The equation of state of the spinless t–V model on a chain with triangles and two sites per cell

Spinless fermions move on an infinite one-dimensional lattice with sites A and B in each cell. Each cell's bonds, with the far end's cell offset in brackets, are of three types:
  α: A–B
  β: A–B(1), B–A(1)
  γ: B–B(1)
Coordination numbers are 3 for A, and 5 for B.

  H = Σ_bonds [−t T_ij + V n_i n_j],

with T_ij = c†_i c_j + h.c. and n_i = c†_i c_i. Here t = 1 and V = 3. Let e(n) be the ground-state energy per site at n fermions per site. What do bounds on it prove about the chemical potential, the charge gap at n = 1/2 and phase separation?

Bounds are rounded outwards (lower ones down, upper ones up), and the lines' intercepts down. Percentages come from the printed numbers.

Lower bounds come from Anderson's argument. In a symmetry-averaged state equivalent terms have equal means, so one cell of H − μ Σ n_i has the same mean as any cluster operator h with the same total coefficient for each type of term. That mean is at least the lowest level of h over all particle numbers. The coefficients are optimized on the sites A0 B0 A1 B1 A2 B2, and then on A0 B0 A1 B1 A2 B2 A3 B3 A4 B4 A5 B5 B6, in 4 s a point. Sites are named by position, so B1 is site B of cell 1. Upper bounds are from matrix-product states of bond dimension up to 56. The gap between the two is given relative to the energy that the upper bound gains over uncorrelated sites, filled at random.

At n = 1/2, with sites numbered from 1 as listed, the coefficients on six sites, at μ = 3.08, round to
  h = 0.02(T_12 + T_56)/2 − 1.02 T_34 − 1.43(T_14 + T_45)/2 − 0.57(T_23 + T_36)/2 − (T_24 + T_46)/2 + 0.36(n_1 n_2 + n_5 n_6)/2 + 2.64 n_3 n_4 + 4.54(n_1 n_4 + n_4 n_5)/2 + 1.46(n_2 n_3 + n_3 n_6)/2 + 3(n_2 n_4 + n_4 n_6)/2 − 0.63(n_1 + n_5)/2 − 2.45 n_3 − 1.85(n_2 + n_6)/2 − 1.23 n_4.
With 0, 1, 2, … fermions the lowest levels are about 0.00, −3.34, −3.631, −3.632, −3.630, −3.44, 5.84. The proved minimum gives e ≥ [−3.6320 + 3.08]/2 = −0.2760. A separate certificate, not shown, has less rounded coefficients, and its own minimum over all particle numbers gives −0.2756.

The table's other lower bounds, including all those on 13 sites, come from separate certificates that are not shown. Unless stated otherwise, what follows uses the better lower bound in each row. Each certificate holds at every density, as a line of slope μ below e(n).
n | lower bound, 6 sites | lower bound, 13 sites | upper bound | uncorrelated sites | gap | the better bound's line
1/6 | −0.6938 | −0.5888 | −0.5685 | 0.1667 | 2.8% | −0.2995 − 1.736n
1/4 | −0.6759 | −0.6243 | −0.5997 | 0.3750 | 2.5% | −0.9108 + 1.146n
1/3 | −0.5575 | −0.5097 | −0.4881 | 0.6667 | 1.9% | −0.9807 + 1.413n
1/2 | −0.2756 | −0.2658 | −0.2649 | 1.5000 | 0.051% | −2.7388 + 4.946n
2/3 | 1.1551 | 1.1910 | 1.2010 | 2.6667 | 0.68% | −5.039 + 9.345n
3/4 | 2.0196 | 2.0617 | 2.0721 | 3.3750 | 0.80% | −7.1101 + 12.229n
5/6 | 3.1461 | 3.2329 | 3.2445 | 4.1667 | 1.3% | −9.4555 + 15.226n
Exactly, e(0) = 0 and e(1) = 6.

Since e is convex, its slopes on either side of n lie between those of any chords to a lower and a higher density. The best chords give:
  n = 1/6: μ ≥ (−0.5888 − 0)/(1/6) ≥ −3.54 and μ ≤ (−0.5997 + 0.5888)/(1/12) ≤ −0.13
  n = 1/4: μ ≥ (−0.6243 + 0.5685)/(1/12) ≥ −0.67 and μ ≤ (−0.2649 + 0.6243)/0.25 ≤ 1.44
  n = 1/3: μ ≥ (−0.5097 + 0.5997)/(1/12) ≥ 1.08 and μ ≤ (−0.2649 + 0.5097)/(1/6) ≤ 1.47
  n = 1/2: μ ≥ (−0.2658 + 0.5997)/0.25 ≥ 1.33 and μ ≤ (1.2010 + 0.2658)/(1/6) ≤ 8.81
  n = 2/3: μ ≥ (1.1910 + 0.2649)/(1/6) ≥ 8.73 and μ ≤ (2.0721 − 1.1910)/(1/12) ≤ 10.58
  n = 3/4: μ ≥ (2.0617 − 1.2010)/(1/12) ≥ 10.32 and μ ≤ (3.2445 − 2.0617)/(1/12) ≤ 14.20
  n = 5/6: μ ≥ (3.2329 − 2.0721)/(1/12) ≥ 13.92 and μ ≤ (6 − 3.2329)/(1/6) ≤ 16.61
The charge gap at n = 1/2, the jump of the slope, is at most 8.81 − 1.33 = 7.48. Chords cannot show that it is positive.

If two densities coexist, e is linear between them. That rules out these pairs, and any that enclose them:
  0 and 1/4: mixed with weights 1/3 and 2/3, they have energy at least −0.4162, but e(1/6) ≤ −0.5685;
  1/6 and 1/3: mixed with weights 1/2 and 1/2, they have energy at least −0.5493, but e(1/4) ≤ −0.5997;
  1/3 and 2/3: mixed with weights 1/2 and 1/2, they have energy at least 0.3406, but e(1/2) ≤ −0.2649;
  1/2 and 3/4: mixed with weights 1/3 and 2/3, they have energy at least 1.2858, but e(2/3) ≤ 1.2010;
  2/3 and 5/6: mixed with weights 1/2 and 1/2, they have energy at least 2.2119, but e(3/4) ≤ 2.0721;
  3/4 and 1: mixed with weights 2/3 and 1/3, they have energy at least 3.3744, but e(5/6) ≤ 3.2445.

At a given μ the density minimizes e − μn. A line a + sn and a trial value Φ of e − μn then require a + (s − μ)n ≤ Φ.
  At μ = 1.5 the state with n = 1/2 reaches −1.0149, so n ≥ (−1.0149 + 0.9807)/(1.413 − 1.5) ≥ 0.39 and n ≤ (−1.0149 + 2.7388)/(4.946 − 1.5) ≤ 0.51.
  At μ = 5 the state with n = 1/2 reaches −2.7649, so n ≥ (−2.7649 + 0.9807)/(1.413 − 5) ≥ 0.49 and n ≤ (−2.7649 + 5.0390)/(9.345 − 5) ≤ 0.53.
  At μ = 8.5 the state with n = 1/2 reaches −4.5149, so n ≥ (−4.5149 + 2.7388)/(4.946 − 8.5) ≥ 0.49 and n ≤ (−4.5149 + 5.0390)/(9.345 − 8.5) ≤ 0.63.
  At μ = 12 the state with n = 3/4 reaches −6.9279, so n ≥ (−6.9279 + 5.0390)/(9.345 − 12) ≥ 0.71 and n ≤ (−6.9279 + 9.4555)/(15.226 − 12) ≤ 0.79.